Relaxation rate of a facilitated spin chain with additive rates

In equilibrium the sites of an infinite chain independently hold 0 or 1, with probabilities 1/5 and 4/5. Site i is redrawn at a rate equal to the number of the sets {i − 1, i + 1}, {i − 1, i + 3} and {i + 1, i + 2} that hold only 1's. Bound the generator's gap Δ.

All bounds are rounded outwards (lower ones down, upper ones up). The percentage width comes from the printed bounds, as does the percentage after “at least”, which is rounded down.

Minus the generator is H = Σhᵢ, where hᵢ = g(1 − average over site i), and the rate g depends on the context, which is written with a dot for that site. A site with 111 on its right is always mobile, so that string can spread to free any site, and only constants are invariant.

On 2 free sites (in parentheses) between fixed ones, the slowest blocks of H are
0(00,01,10,11)110 (and 1 more with this spectrum): [[4,−4,0,0], [−1,5,0,−4], [0,0,8,−8], [0,−1,−2,3]]/5, characteristic polynomial x(25x³ − 100x² + 119x − 40), eigenvalues 0, 0.571, 1.34, 2.09
0(00,01,10,11)111: [[4,−4,0,0], [−1,5,0,−4], [0,0,12,−12], [0,−1,−3,4]]/5, characteristic polynomial x(25x³ − 125x² + 168x − 60), eigenvalues 0, 0.574, 1.36, 3.06
0(01,10,11)100 (and 1 more with this spectrum): [[4,0,−4], [0,4,−4], [−1,−1,2]]/5, eigenvalues 0, 4/5, 6/5
0(01,10,11)101 (and 1 more with this spectrum): [[4,0,−4], [0,8,−8], [−1,−2,3]]/5, characteristic polynomial x(25x² − 75x + 48), eigenvalues 0, (15 − √33)/10, (15 + √33)/10
0(10,11)001 (and 3 more with this spectrum): [[4,−4], [−1,1]]/5, eigenvalues 0, 1
1(00,01,10,11)110: [[8,−4,−4,0], [−1,13,0,−12], [−1,0,9,−8], [0,−3,−2,5]]/5, characteristic polynomial x(25x³ − 175x² + 383x − 265), eigenvalues 0, 1.50, 2.05, 3.45

On 3 free sites, the slowest blocks of H are
0(000,001,010,011,100,101,110,111)110: [[4,−4,0,0,0,0,0,0], [−1,5,0,−4,0,0,0,0], [0,0,8,−8,0,0,0,0], [0,−1,−2,7,0,0,0,−4], [0,0,0,0,8,−4,−4,0], [0,0,0,0,−1,13,0,−12], [0,0,0,0,−1,0,9,−8], [0,0,0,−1,0,−3,−2,6]]/5, eigenvalues 0, 0.398, 0.768, 1.35, 1.52, …
0(000,001,010,011,100,101,110,111)111: [[4,−4,0,0,0,0,0,0], [−1,5,0,−4,0,0,0,0], [0,0,12,−12,0,0,0,0], [0,−1,−3,8,0,0,0,−4], [0,0,0,0,8,−4,−4,0], [0,0,0,0,−1,13,0,−12], [0,0,0,0,−1,0,13,−12], [0,0,0,−1,0,−3,−3,7]]/5, eigenvalues 0, 0.401, 0.804, 1.40, 1.59, …
0(001,010,011,101,110,111)100: [[4,0,−4,0,0,0], [0,4,−4,0,0,0], [−1,−1,6,0,0,−4], [0,0,0,8,0,−8], [0,0,0,0,4,−4], [0,0,−1,−2,−1,4]]/5, characteristic polynomial x(5x − 4)(5x − 8)(25x³ − 90x² + 88x − 24), eigenvalues 0, 0.466, 4/5, 0.937, 8/5, …

A short certificate, checked exactly, is M = 0.07{h₁,h₂} + 0.25{h₂,h₃} + 0.68{h₃,h₄} + 0.55{h₁,h₃} + 0.45{h₂,h₄} + {h₁,h₄} + ΣᵢΣ_P aᵢ(P) g(P) Pᵢ ≥ 0, where h = Σg(P) P, with one projector P for each context:
context | g | a₁, a₂, a₃, a₄ | g − Σa
0·110 | 1 | 0.35, 0.15, 0.09, 0.33 | 0.08
0·111 | 1 | 0.12, 0.15, 0.3, 0.35 | 0.08
1·001 | 1 | 0.43, 0.01, 0.2, 0.28 | 0.08
1·011 | 1 | 1.14, −0.2, −0.45, 0.43 | 0.08
1·100 | 1 | 0.08, 0.03, 0.53, 0.28 | 0.08
1·101 | 2 | 0.75, −0.45, 1.05, 0.57 | 0.08
1·110 | 2 | 0.4, 0.2, 0.75, 0.57 | 0.08
1·111 | 3 | −0.1, 0.4, 1.8, 0.82 | 0.08
The anticommutators have total weight 1 at each distance up to 3, as in H², and farther terms commute and have products ≥ 0. So the translates of M add up to at most H² − 0.08H, and Δ ≥ 0.08.

Upper bounds. A test function Σₓe^(ikx)uₓ gives Δ ≤ f/S, its Dirichlet form over its variance, per site. Below, [w] is 1 where the string w occurs and 0 elsewhere. For u = [000000] at k = 0, f sums probability × rate × |change|² over one direction of each move that contributes: 00000(1→0)11 64/390625 × 1/5 × 1. S is the Fourier sum of the covariances at all distances, and both come from unrounded values. The best few distinct bounds from each length of string, with k the best multiple of π/2 or π/3 for each u:
u | mean | covariance at distance 0, 1, … | k | S | f | Δ ≤
[0] | 1/5 | 4/25 | 0 | 4/25 | 192/625 | 48/25
[00] | 1/25 | 24/625, 4/625 | 0 | 32/625 | 128/3125 | 4/5
[11] | 16/25 | 144/625, 64/625 | π | 16/625 | 128/3125 | 8/5
[000] | 1/125 | 124/15625, 24/15625, 4/15625 | 0 | 36/3125 | 128/15625 | 32/45
[001] | 4/125 | 484/15625, −16/15625, −16/15625 | π/3 | 484/15625 | 576/15625 | 144/121
[0000] | 1/625 | 0.00160, 0.000317, 24/390625, 4/390625 | 0 | 928/390625 | 64/78125 | 10/29
[00000] | 1/3125 | 0.000320, 0.0000639, 0.0000127, 2.46×10⁻⁶, … | 0 | 0.000479 | 64/390625 | 0.343
[000000] | 1/15625 | 0.0000640, 0.0000128, 2.56×10⁻⁶, 5.08×10⁻⁷, … | 0 | 23424/244140625 | 64/1953125 | 125/366
Optimizing u on 2, 3, 7, 9 sites (2, 4, 64, 256 parameters, 0.2 s) gives Δ ≤ 0.791, 0.623, 0.232, 0.215 at k = 0.

Lower bounds. Let εₘ be the least nonzero level of m consecutive terms with the worst fixed boundary. Terms more than 3 apart commute, so their products are ≥ 0, and ‖h‖ ≤ 3. Squaring the block and adding its translates, as Knabe did, then gives Δ ≥ (mεₘ − 3² × 3)/(m − 3), which no length below makes positive. More flexibly, a semidefinite program makes Σᵢⱼhᵢhⱼ/(m − |i − j|) − γΣhᵢ/m + Y⊗1 − 1⊗Y ≥ 0 on the block, where Y acts on the excited states of m − 1 terms, within each class of strings that they connect. Over all translates Y cancels and only distant products are missing, so H² ≥ γH and Δ ≥ γ.
m | largest matrix | εₘ ≥ | that boundary | unknowns in Y | γ | seconds
4 | 16 | 0.3154 | 0…110 | 241 | 0.177 | 0.1
5 | 32 | 0.2731 | 0…110 | 1066 | 0.181 | 0.8
6 | 64 | 0.2489 | 0…110 | 4478 | 0.184 | 23
7 | 128 | 0.2336 | 0…110 | – | not run | 0.1
8 | 256 | 0.2233 | 0…110 | – | not run | 0.5

What mattered at m = 5. Each version of that inequality is limited by a worst block state (uncertified), whose products at distance 0, 1, … add up to about the best γ, in units of its energy. With Y = 0 it has 18, 36, 30, 9, 7% of its energy on successive terms, whereas Y forces equal shares.
version | % of its energy in the leading contexts | products by distance | γ
Y = 0 | 0·111: 79, 1·111: 9, 0·110: 8, 1·011: 3, the rest: 1 | 1.176, −0.538, −0.639, −0.046, 0.001 | none
no products beyond distance 3 | 0·111: 81, 0·110: 14, 1·111: 2, 1·011: 1, the rest: 2 | 1.052, −0.601, −0.264, −0.008 | 0.179
full | 0·111: 81, 0·110: 14, 1·111: 2, 1·011: 1, the rest: 2 | 1.051, −0.602, −0.261, −0.006, 0.001 | 0.181

So 0.184 ≤ Δ ≤ 0.215, a width of 14% of the upper bound. The level ε₈ exceeds Δ by at least 3.8%.